Conditions for an energy difference from 2-RDM bounds: 4 electrons in 7 orbitals of C₆ as a regular octahedron with edges of 1.40 Å

C₆, as a regular octahedron (1 opposite 3, 2 opposite 4) with edges of 1.40 Å. We keep 4 electrons in 7 localized RHF/6-31G orbitals, and freeze the other 32. Filled in the mean field: 1 = σ(C1–C6), 2 = sp(C4). Empty: 3 = σ*(C2–C3), 4 = σ*(C1–C4), 5 = p(C1) − p(C2) + sp(C3) − sp(C5) + sp(C6), 6 = σ*(C1–C6), 7 = σ*(C3–C4).

H = Σ h_pq E_pq + ½ Σ (pq|rs)(E_pq E_rs − δ_qr E_ps), where E_pq = a_p†a_q + b_p†b_q, and a and b annihilate up and down electrons. Our bounds are for this finite model, defined by these rounded integrals, with h_pq = h_qp, (pq|rs) = (qp|rs) = (rs|pq) and all others zero. Repulsion integrals under 12 were replaced by their mean field. All energies are in millihartree.
h11 = −2305, h22 = −1903, h33 = −765, h44 = −1328, h55 = −1348, h66 = −1151, h77 = −1152, h12 = −11, h14 = 27, h16 = −17, h17 = −30, h23 = 28, h24 = 54, h25 = 55, h27 = −19, h34 = −35, h35 = −148, h36 = −44, h37 = 24, h45 = 81, h46 = 27, h47 = 61, h57 = 107, h67 = 37
(11|11) = 607, (11|22) = 347, (11|33) = 334, (11|44) = 427, (11|55) = 393, (11|66) = 567, (11|77) = 368, (22|22) = 566, (22|33) = 286, (22|44) = 486, (22|55) = 312, (22|66) = 311, (22|77) = 464, (33|33) = 586, (33|44) = 309, (33|55) = 340, (33|66) = 305, (33|77) = 404, (44|44) = 555, (44|55) = 362, (44|66) = 401, (44|77) = 467, (55|55) = 370, (55|66) = 399, (55|77) = 334, (66|66) = 591, (66|77) = 321, (77|77) = 556
(14|14) = 24, (16|16) = 122, (17|17) = 13, (24|24) = 51, (25|25) = 45, (27|27) = 45, (35|35) = 20, (37|37) = 21, (45|45) = 28, (46|46) = 17, (47|47) = 26, (56|56) = 18, (57|57) = 15
(11|14) = 40, (11|16) = 17, (11|17) = −20, (11|24) = −20, (11|25) = 20, (11|45) = 37, (11|46) = 17, (22|14) = −33, (22|17) = 31, (22|23) = −28, (22|24) = −15, (22|25) = −95, (22|27) = 19, (22|34) = −23, (22|35) = 21, (22|46) = 20, (22|47) = −22, (33|16) = −22, (33|23) = 27, (33|25) = 22, (33|27) = −35, (33|35) = −21, (33|45) = −14, (33|57) = 30, (44|12) = 12, (44|14) = −28, (44|16) = 39, (44|17) = 18, (44|23) = −15, (44|24) = −32, (44|25) = −45, (44|34) = −15, (44|45) = 32, (44|46) = 26, (55|16) = 27, (55|25) = 19, (55|45) = 25, (66|14) = 43, (66|16) = 36, (66|17) = −24, (66|24) = −13, (66|25) = 34, (66|45) = 45, (77|14) = −25, (77|16) = −15, (77|17) = 21, (77|24) = −12, (77|25) = −48, (77|27) = −30, (77|34) = −27, (77|35) = 14, (77|37) = 17, (77|46) = 15, (77|57) = 24
(12|27) = 13, (14|25) = 16, (16|45) = 31, (16|46) = 26, (16|67) = −14, (17|25) = −15, (23|25) = 12, (24|27) = −14, (24|45) = −15, (25|35) = −12, (27|57) = −16, (35|37) = 12

Let Δ be the energy of the lowest doublet with 5 electrons less that of the lowest singlet with 4, which is the energy of attaching an electron within these orbitals. The difference of two lower bounds only estimates Δ. A rigorous window takes each lower bound against the other state's upper bound, so its width is the sum of the two gaps. Which conditions narrow it? The variational 2-RDM (two-electron reduced density matrix) lower bound, or bootstrap, is a semidefinite program. Its unknowns are the one- and two-body moments (expectation values), and it minimizes ⟨H⟩ under conditions that the true state meets. The moments that it finds, the minimizer, need not be those of any state. They can be taken real, and averaged over spin rotations. For an open shell, averaging over rotations makes the program smaller but the bound weaker. We start with the sum rules ⟨N⟩ = 4, ⟨E_pq N⟩ = 4⟨E_pq⟩ and ⟨S²⟩ = 0 for the singlet, or ⟨N⟩ = 5, ⟨E_pq N⟩ = 5⟨E_pq⟩ and ⟨S²⟩ = ¾ for the doublet, and with ⟨O†O⟩ ≥ 0 for every O that removes two electrons (the P condition), adds two (Q) or moves one (G). At each step we try further conditions, going on to larger ones, up to a limit, if none gains much. We shortlist them by their results, and from that list keep for both states the cheapest that narrows the window at least half as much as the best. Where a cost differs between the states we give the larger.

For orbital 1, say, α1 = a1†a1, β1 = b1†b1, α1′ = 1 − α1, n1 = E11, m1 = 2 − n1, q1 = n1 − 1, S1 is its spin, and z1, s1 and d1 project on zero, single and double occupation. Numbers are computed in floating point unless they are called proved. Proved bounds are rounded outwards. Unproved energies and gains can be off by 1 in their last digit, as we round them so that they add up. Working uses the printed numbers, an expectation value given without working uses the unrounded moments, and a 0 may be a small number rounded.

The upper bounds come from trial states. Their main configurations are given as the number of electrons in each orbital, with their weights rounded down.
With 4 electrons, the lowest singlet eigenvector is at −5869.913, with 2200000 98.8%, 0200020 0.31%, 2000200 0.25%, 2002000 0.14%, 2000002 0.08%, 1101100 0.06%.
With 5 electrons, the lowest doublet eigenvector is at −5939.383, with 2200100 85.2%, 2201000 6.9%, 2200001 3.5%, 2210000 3.0%, 2200010 0.54%, 0200120 0.27%.
They put Δ at −69.470.

Step 1. P, Q and G leave gaps of 0.645 and 2.877. So the difference of the two lower bounds has an error of −2.232, and the window on Δ has width 3.522.

We look at the singlet. We show a few of the moments, rounded, in units of 10⁻⁵. We mostly pick ones that differ a lot from the trial state's, or that a test below depends on.
moment | meaning | trial state | minimizer
d6 | σ*(C1–C6) doubly occupied | 319 | 327
m1m2 | holes in σ(C1–C6) times holes in sp(C4) | 127 | 1192
m2n6 | holes in sp(C4) times electrons in σ*(C1–C6) | 11 | 952
n4n6 | electrons in σ*(C1–C4) times electrons in σ*(C1–C6) | 5 | 479
S2·S6 | spin correlation of sp(C4) and σ*(C1–C6) | 0 | −16
E41E52 | electrons from σ(C1–C6) to σ*(C1–C4) and from sp(C4) to orbital 5 | −4956 | −6162
E71E52 | electrons from σ(C1–C6) to σ*(C3–C4) and from sp(C4) to orbital 5 | 4366 | 5583
Against the trial state, the minimizer changes the terms of H that move no electrons by +1.16. Among the others, it saves most on moving two electrons from σ(C1–C6) and sp(C4) to σ*(C1–C4) and orbital 5 (−0.39), then two electrons from σ(C1–C6) and sp(C4) to orbital 5 and σ*(C3–C4) (−0.37), then a pair from σ(C1–C6) to σ*(C1–C4) (−0.21).
With K = n3 + n4 + n5 + n6 + n7 electrons excited, ⟨K(K − 1)⟩/⟨K⟩ would be 1 for double excitations alone. It is 0.98 in the trial state and 1.81 in the minimizer, whose excitations come in larger bunches.

To find the numbered tests, we scan thousands of simple inequalities at the minimizer, and pick a few that it breaks, favouring short ones with a large estimated gain. For contrast, we sometimes add one that it meets.

(1) An odd number of electrons in sp(C4) leaves a net spin. With Y = m2 − 1 and T = S2 + 2 S6, Y + 2Tz is odd, so its square is at least 1, and averaging over rotations gives 3Y² + 4T² ≥ 3.
⟨Y²⟩ = ⟨1 − m2 + 2 z2⟩ = 100000 − 1560 + 2(598) = 99636
⟨T²⟩ = ⟨¾ s2 + 3 s6 + 4 S2·S6⟩ = ¾(365) + 3(7) + 4(−16) ≈ 231
⟨3Y² + 4T² − 3⟩ = 3(99636) + 4(231) − 300000 = −168, which is impossible. The trial state gives 39.

We look at the doublet.
moment | meaning | trial state | minimizer
z1 | σ(C1–C6) empty | 332 | 406
m1m2 | holes in σ(C1–C6) times holes in sp(C4) | 66 | 1167
m2n6 | holes in sp(C4) times electrons in σ*(C1–C6) | 10 | 881
S1·S6 | spin correlation of σ(C1–C6) and σ*(C1–C6) | −32 | −51
E42² | a pair from sp(C4) to σ*(C1–C4) | −6287 | −7890
Against the trial state, the minimizer changes the terms of H that move no electrons by +3.19. Among the others, it saves most on moving a pair from sp(C4) to σ*(C1–C4) (−0.82), then two electrons from σ(C1–C6) and sp(C4) to σ*(C1–C4) and orbital 5 (−0.71), then two electrons from σ(C1–C6) and sp(C4) to orbital 5 and σ*(C3–C4) (−0.70).

(2) The spin of σ*(C1–C6) can couple to σ(C1–C6) only while that holds one electron, and S1·S6 is −¾ in a singlet and ¼ in a triplet. So S1·S6 ≥ −¾ s1.
⟨¾ s1 + S1·S6⟩ = ¾(49) + (−51) = −14.25, which is impossible. The trial state gives 51. Mixing in 14.25/65.25 ≈ 22% of the trial state would repair it, so alone it can close at most that much of the gap.

(3) W = 3 S1·S6 + S1·S7 vanishes unless σ(C1–C6) has an unpaired electron. If only orbital 6 has one too, W ≥ −9/4, and if only 7 has, W ≥ −¾. If both have, W is 1 in the quartet and −1 ± ½√7 in the doublets. So, rounding down, W ≥ −(19/8) s1.
⟨(19/8) s1 + 3 S1·S6 + S1·S7⟩ = (19/8)(49) + 3(−51) + (−14) ≈ −51, which is impossible. The trial state gives 142.

Erdahl's T1 condition is ⟨O†O + OO†⟩ ≥ 0 for any sum O of products of three annihilators. The three-body terms cancel. T2 is like T1, but for products of a creator followed by two annihilators. T2′ extends T2 by letting each of its two squares add its own single annihilators, on any of the same orbitals, to O. Braces limit O to some orbitals. Three sets in braces give the orbitals for each of O's three factors. Doublet or quartet limits O to that spin. We can ask that a few orbitals have a positive reduced density matrix, with only the electron numbers and spins that the other orbitals can complete. Its higher moments are new unknowns, shared with any other condition on those orbitals.
A condition's cost is its number of Lagrange multipliers: one for an equation or inequality, and r(r + 1)/2 for each spin block with r rows, which makes 3724 for P, Q and G. Its gain is the rise in the bound when we add it and solve again.
To search for good orbitals for a type of condition, we estimate the gains of many choices for one state, solve with up to three of the most promising, and list the best for that state. Other candidates may just take the orbitals of a numbered test. In all we solve with 15 conditions, and list 10.
condition | cost | singlet's gain | doublet's gain | error | width
(2) alone | 1 | 0.000 | 0.038 | −2.194 | 3.484
density matrix of {2,6} | 15 | 0.008 | 0.000 | −2.240 | 3.514
(1) for every choice of orbitals | 42 | 0.008 | 0.071 | −2.169 | 3.443
T1 on {1}{1,6}{4,5,7} | 51 | 0.001 | 0.226 | −2.007 | 3.295
T2′ on {2,6} | 81 | 0.008 | 0.000 | −2.240 | 3.514
T2′ on {2,5} | 81 | 0.000 | 0.057 | −2.175 | 3.465
density matrix of {1,6,7} | 104 | 0.246 | 0.171 | −2.307 | 3.105
doublet T1 on {6}{1,2}{1,2,4,5,7} | 136 | 0.025 | 0.444 | −1.813 | 3.053
density matrices of {1,2,6} and {1,5,6} | 208 | 0.425 | 0.739 | −1.918 | 2.358
(3) for every choice of orbitals | 210 | 0.008 | 0.075 | −2.165 | 3.439
We keep the density matrices of {1,2,6} and {1,5,6}, and the gaps become 0.220 and 2.138.

Step 2. The doublet has the larger gap. The unit is now 10⁻⁴.
moment | meaning | trial state | minimizer
z2 | sp(C4) empty | 23 | 35
m1m2 | holes in σ(C1–C6) times holes in sp(C4) | 7 | 34
m1n7 | holes in σ(C1–C6) times electrons in σ*(C3–C4) | 7 | 25
m2n6 | holes in sp(C4) times electrons in σ*(C1–C6) | 1 | 26
E61E45 | electrons from σ(C1–C6) to σ*(C1–C6) and from orbital 5 to σ*(C1–C4) | −185 | −346

The negative eigenvalues of the whole T1 matrix, over spin orbitals, add up to −209 in those units, with most weight on products of the orbitals 124 (18%), 245 (8%), 556 (7%) and 126 (7%). Those of T2 add up to −1166, led by 2†25 (4%), 6†24 (3%), 4†45 (3%) and 5†24 (3%).

(4) This tests the amplitude for moving two electrons from sp(C4) and σ*(C1–C4) to orbital 5 with the T2 operators u = b2†a2a5, v = b2†a2a4 and w = b5†a2a4, writing (u,v) for ⟨u†v + vu†⟩.
(u,u) = ⟨α2β2′α5 + α2′β2α5′⟩ = ⟨½ m2 − z2 + ⅔ S2·S5⟩ = ½(74) − 35 + ⅔(−5) ≈ −1.3, which is already impossible
(v,v) = ⟨α2β2′α4 + α2′β2α4′⟩ = ⟨½ m2 − z2 + ⅔ S2·S4⟩ = ½(74) − 35 + ⅔(1) ≈ 2.7
(w,w) = ⟨α2α4β5′ + α2′α4′β5⟩ = ⟨¼ m2 + ¼ n4 − ¼ m2n4 + ¼ m2q5 − ¼ n4q5 + ⅓ S2·S4 + ⅓ S2·S5 + ⅓ S4·S5⟩ = ¼(74) + ¼(738) − ¼(85) + ¼(−4) − ¼(−704) + ⅓(1) + ⅓(−5) + ⅓(1) ≈ 356
(u,v) = ⟨−a4†a5α2′ + a4†a5β2′⟩ = ⟨⅙ E45m2 − ⅓ E42E25⟩ = ⅙(1) − ⅓(−1) = 0.5
(u,w) = ⟨−a5†b5†b2a4⟩ = ⟨−½ E52E54⟩ = −½(58) = −29
(v,w) = ⟨b5†b2α2′ − b5†b2α4⟩ = ⟨½ E52m2 − ⅓ E52n4 − ⅙ E42E54⟩ = ½(−5) − ⅓(80) − ⅙(−17) ≈ −26.3
For O = 9u + 3v + w, (O,O) = 81(−1.3) + 9(2.7) + 356 + 54(0.5) + 18(−29) + 6(−26.3) ≈ −378, which is impossible. The trial state gives 351.

(5) This tests the amplitude for moving an electron from σ*(C1–C4) to σ*(C3–C4) with the T1 operators u = a1b2a7 and v = a1b2a4.
(u,u) = ⟨α1β2α7 + α1′β2′α7′⟩ = ⟨½ n7 + ¼ m1m2 − ¼ m1n7 − ¼ m2n7 − ⅓ S1·S2 + ⅓ S1·S7 − ⅓ S2·S7⟩ = ½(387) + ¼(34) − ¼(25) − ¼(63) − ⅓(0) + ⅓(−3) − ⅓(0) = 179
(v,v) = ⟨α1β2α4 + α1′β2′α4′⟩ = ⟨½ n4 + ¼ m1m2 − ¼ m1n4 − ¼ m2n4 − ⅓ S1·S2 + ⅓ S1·S4 − ⅓ S2·S4⟩ = ½(738) + ¼(34) − ¼(44) − ¼(85) − ⅓(0) + ⅓(−2) − ⅓(1) ≈ 344
(u,v) = ⟨a7†a4 − a7†a4α1′ − a7†a4β2′⟩ = ⟨½ E74 − ⅙ E74m1 − ⅓ E74m2 − ⅙ E71E14 + ⅙ E72E24⟩ = ½(478) − ⅙(−13) − ⅓(−34) − ⅙(−12) + ⅙(−17) ≈ 252
For O = 7u − 5v, (O,O) = 49(179) + 25(344) − 70(252) = −269, which is impossible. The trial state gives 53.

We solve with 33 conditions, and list 10. From a long list like this one we also drop some at random, but never the best of all for that state.
condition | cost | singlet's gain | doublet's gain | error | width
(5) with any coefficients | 3 | 0.000 | 0.064 | −1.854 | 2.294
(4) with any coefficients | 6 | 0.000 | 0.049 | −1.869 | 2.309
T1 on {1}{2}{4,7} | 13 | 0.000 | 0.068 | −1.850 | 2.290
T2 on {2,5}†{2}{4,5} | 46 | 0.000 | 0.049 | −1.869 | 2.309
doublet T1 on {2}{1,5}{4,5,7} | 66 | 0.000 | 0.172 | −1.746 | 2.186
T1 on {1,4,6,7} | 220 | 0.005 | 0.085 | −1.838 | 2.268
doublet T1 on {1,5}{2,4,7}{2,5,6} | 496 | 0.000 | 0.301 | −1.617 | 2.057
quartet T1 | 630 | 0.000 | 0.210 | −1.708 | 2.148
T1 on {1,2,4,5,7} | 875 | 0.000 | 0.329 | −1.589 | 2.029
T2′ on {4,5,6,7}†{1,2,4}{1,2,4} | 1254 | 0.030 | 0.749 | −1.199 | 1.579
We keep T2′ on {4,5,6,7}†{1,2,4}{1,2,4}, and the gaps become 0.190 and 1.389.

Step 3. The doublet has the larger gap. The unit is now 10⁻⁵.
moment | meaning | trial state | minimizer
z2 | sp(C4) empty | 226 | 322
m2n4 | holes in sp(C4) times electrons in σ*(C1–C4) | 599 | 817
m2n6 | holes in sp(C4) times electrons in σ*(C1–C6) | 10 | 195
n4n6 | electrons in σ*(C1–C4) times electrons in σ*(C1–C6) | 77 | 258
E61E45 | electrons from σ(C1–C6) to σ*(C1–C6) and from orbital 5 to σ*(C1–C4) | −1854 | −2708

(6) Let T = S1 + S2 + S5, the spin of σ(C1–C6), sp(C4) and orbital 5, and X = s5 − s1 − s2. If just 5 is singly occupied, X = 1 and a spin is left over, so T² ≥ ¾. Otherwise X ≤ 0. So T² ≥ ¾X.
⟨T² − ¾X⟩ = ⟨(3/2) s1 + (3/2) s2 + 2 S1·S2 + 2 S1·S5 + 2 S2·S5⟩ = (3/2)(81) + (3/2)(51) + 2(0) + 2(−8) + 2(−64) = 54, so it holds. The trial state gives 340.

(7) This tests the amplitude for moving an electron from σ*(C1–C4) to σ*(C3–C4) with the T1 operators u = a2b4a5, v = a2a5b7 and w = a2a4b5.
(u,u) = ⟨α2β4α5 + α2′β4′α5′⟩ = ⟨¼ m2 + ¼ n4 − ¼ m2n4 − ¼ m2q5 + ¼ n4q5 − ⅓ S2·S4 + ⅓ S2·S5 − ⅓ S4·S5⟩ = 41
(v,v) = ⟨α2α5β7 + α2′α5′β7′⟩ = ⟨¼ m2 + ¼ n7 − ¼ m2q5 − ¼ m2n7 + ¼ q5n7 + ⅓ S2·S5 − ⅓ S2·S7 − ⅓ S5·S7⟩ = 86
(w,w) = ⟨α2α4β5 + α2′α4′β5′⟩ = ⟨¼ m2 + ¼ n4 − ¼ m2n4 − ¼ m2q5 + ¼ n4q5 + ⅓ S2·S4 − ⅓ S2·S5 − ⅓ S4·S5⟩ = 92
(u,v) = ⟨b7†b4α2′ − b7†b4α5⟩ = ⟨−⅓ E74 + ⅓ E74m2 − ⅓ E74q5 − ⅙ E72E24 − ⅙ E54E75⟩ = −72
(u,w) = ⟨−a4†b5†b4a5⟩ = ⟨⅔ S4·S5⟩ = 13
(v,w) = ⟨a5†b7†b5a4⟩ = ⟨⅙ E74 + ⅙ E74q5 + ⅓ E54E75⟩ = 35
For O = 4u + 3v − w, (O,O) = 16(41) + 9(86) + 92 + 24(−72) − 8(13) − 6(35) = −520, which is impossible. The trial state gives 1035.

(8) This tests the amplitude for moving two electrons from orbital 5 to sp(C4) and σ*(C3–C4) with the T2 operators u = b2†a2a5 and v = b5†a2a7.
(u,u) = ⟨α2β2′α5 + α2′β2α5′⟩ = ⟨½ m2 − z2 + ⅔ S2·S5⟩ = ½(695) − 322 + ⅔(−64) ≈ −17.2, which is already impossible
(v,v) = ⟨α2β5′α7 + α2′β5α7′⟩ = ⟨¼ m2 + ¼ n7 + ¼ m2q5 − ¼ m2n7 − ¼ q5n7 + ⅓ S2·S5 + ⅓ S2·S7 + ⅓ S5·S7⟩ = ¼(695) + ¼(3880) + ¼(−98) − ¼(590) − ¼(−3650) + ⅓(−64) + ⅓(−6) + ⅓(10) ≈ 1864
(u,v) = ⟨−a7†b2†b5a5⟩ = ⟨−½ E25E75⟩ = −½(409) = −204.5
For O = 9u + v, (O,O) = 81(−17.2) + 1864 + 18(−204.5) ≈ −3210, which is impossible. The trial state gives 2866. So alone it can close at most 3210/6076 ≈ 53% of the gap.

We solve with 21 conditions, and list 10.
condition | cost | singlet's gain | doublet's gain | error | width
(8) alone | 1 | 0.000 | 0.026 | −1.173 | 1.553
(6) alone | 1 | 0.000 | 0.000 | −1.199 | 1.579
T1 on {2}{5}{4,7} | 13 | 0.000 | 0.014 | −1.185 | 1.565
density matrix of {2,5,7} | 104 | 0.000 | 0.055 | −1.144 | 1.524
T1 on {2,4,5,7} | 220 | 0.000 | 0.042 | −1.157 | 1.537
density matrix of {1,4,6,7} | 847 | 0.033 | 0.421 | −0.811 | 1.125
doublet T1 on {1,4,5}{1,2,4,7}{2,4,6,7} | 1431 | 0.001 | 0.259 | −0.941 | 1.319
density matrices of {1,4,6,7} and {2,4,5,7} | 1694 | 0.055 | 0.717 | −0.537 | 0.807
T1 on {1,2,4,5,6,7} | 2695 | 0.015 | 0.367 | −0.847 | 1.197
quartet T2 on {1,2,4,5,6}†{1,4,5,6,7}{2,4,5,6,7} | 2850 | 0.050 | 0.330 | −0.919 | 1.199
We keep the density matrix of {1,4,6,7}, and the gaps become 0.157 and 0.968.

Step 4. The doublet has the larger gap. The unit is now 10⁻⁴.
moment | meaning | trial state | minimizer
z2 | sp(C4) empty | 23 | 29
m1m2 | holes in σ(C1–C6) times holes in sp(C4) | 7 | 24
m2n4 | holes in sp(C4) times electrons in σ*(C1–C4) | 60 | 77
E42² | a pair from sp(C4) to σ*(C1–C4) | −629 | −701
E72E25 | electrons from sp(C4) to σ*(C3–C4) and from orbital 5 to sp(C4) | −5 | −1

(9) This tests the amplitude for moving two electrons from orbital 5 to sp(C4) and σ*(C3–C4) with the T2 operators u = b2†a2a5, v = b2†a2a7 and w = b5†a2a7.
(u,u) = ⟨α2β2′α5 + α2′β2α5′⟩ = ⟨½ m2 − z2 + ⅔ S2·S5⟩ = ½(62) − 29 + ⅔(−2) ≈ 0.7
(v,v) = ⟨α2β2′α7 + α2′β2α7′⟩ = ⟨½ m2 − z2 + ⅔ S2·S7⟩ = ½(62) − 29 + ⅔(−1) ≈ 1.3
(w,w) = ⟨α2β5′α7 + α2′β5α7′⟩ = ⟨¼ m2 + ¼ n7 + ¼ m2q5 − ¼ m2n7 − ¼ q5n7 + ⅓ S2·S5 + ⅓ S2·S7 + ⅓ S5·S7⟩ = ¼(62) + ¼(384) + ¼(−1) − ¼(55) − ¼(−357) + ⅓(−2) + ⅓(−1) + ⅓(2) ≈ 186
(u,v) = ⟨−a7†a5α2′ + a7†a5β2′⟩ = ⟨⅙ E75m2 − ⅓ E72E25⟩ = ⅙(1) − ⅓(−1) = 0.5
(u,w) = ⟨−a7†b2†b5a5⟩ = ⟨−½ E25E75⟩ = −½(46) = −23
(v,w) = ⟨b5†b2α2′ − b5†b2α7⟩ = ⟨½ E52m2 − ⅓ E52n7 − ⅙ E72E57⟩ = ½(−2) − ⅓(32) − ⅙(−1) = −11.5
For O = 7u + 2v + w, (O,O) = 49(0.7) + 4(1.3) + 186 + 28(0.5) + 14(−23) + 4(−11.5) = −128.5, which is impossible. The trial state gives 197.

(10) This tests the amplitude for moving an electron from σ*(C1–C4) to σ*(C3–C4) with the T1 operators u = a2b4a7, v = a2a4b4 and w = a2a4b7.
(u,u) = ⟨α2β4α7 + α2′β4′α7′⟩ = ⟨½ m2 − ¼ m2n4 − ¼ m2n7 + ¼ n4n7 − ⅓ S2·S4 + ⅓ S2·S7 − ⅓ S4·S7⟩ = 0.7
(v,v) = ⟨α2α4β4 + α2′α4′β4′⟩ = ⟨½ m2 + d4 − ½ m2n4⟩ = 8.3
(w,w) = ⟨α2α4β7 + α2′α4′β7′⟩ = ⟨½ m2 − ¼ m2n4 − ¼ m2n7 + ¼ n4n7 + ⅓ S2·S4 − ⅓ S2·S7 − ⅓ S4·S7⟩ = 2
(u,v) = ⟨a7†a4α2′ − a7†a4β4⟩ = ⟨−½ n4E74 + ⅙ E74m2 + ⅙ E72E24⟩ = −4.2
(u,w) = ⟨−a4†b7†b4a7⟩ = ⟨⅔ S4·S7⟩ = −0.8
(v,w) = ⟨−b7†b4α2′ + b7†b4α4⟩ = ⟨½ n4E74 − ⅓ E74m2 + ⅙ E72E24⟩ = 4
For O = 2u + v − w, (O,O) = 4(0.7) + 8.3 + 2 + 4(−4.2) − 4(−0.8) − 2(4) = −8.5, which is impossible. The trial state gives 36.

We solve with 9 conditions, and list 6.
condition | cost | singlet's gain | doublet's gain | error | width
(10) with any coefficients | 6 | 0.000 | 0.009 | −0.802 | 1.116
density matrix of {2,5,7} | 104 | 0.000 | 0.070 | −0.741 | 1.055
quartet T1 | 630 | 0.000 | 0.033 | −0.778 | 1.092
density matrices of {1,2,4,5} and {2,4,5,7} | 1694 | 0.067 | 0.384 | −0.494 | 0.674
doublet T1 on {2,5}{1,2,4,5,7}{1,3,4,5,6,7} | 2080 | 0.031 | 0.198 | −0.644 | 0.896
T2′ on {2,4,5,7} | 2928 | 0.009 | 0.213 | −0.607 | 0.903
We keep the density matrices of {1,2,4,5} and {2,4,5,7}, and the gaps become 0.090 and 0.584.

In one more step we find no promising test that differs much from the earlier ones. We solve with 11 conditions, but the one that we would keep narrows the window by only 12%. We stop without it.

For comparison, P, Q and G would leave 0.257 and 1.264 with all of T1 at a cost of 6958, or 0.003 and 0.028 with all of T2′ at a cost of 74781.

For the member of the multiplet with Sz = S, which S₊ annihilates, instead of the average over rotations, P, Q and G alone would cost 10675 and leave an energy gap of 1.111 for the doublet.

For the conditions that we kept, the Lagrange multipliers write H as a constant plus terms with nonnegative expectation values (a sum-of-squares certificate, too long to print). Rounding them and the trial states, checking in exact arithmetic and rounding the result outwards proves −5870.004 ≤ E(singlet) ≤ −5869.913 and −5939.968 ≤ E(doublet) ≤ −5939.383.
So −70.055 ≤ Δ ≤ −69.379.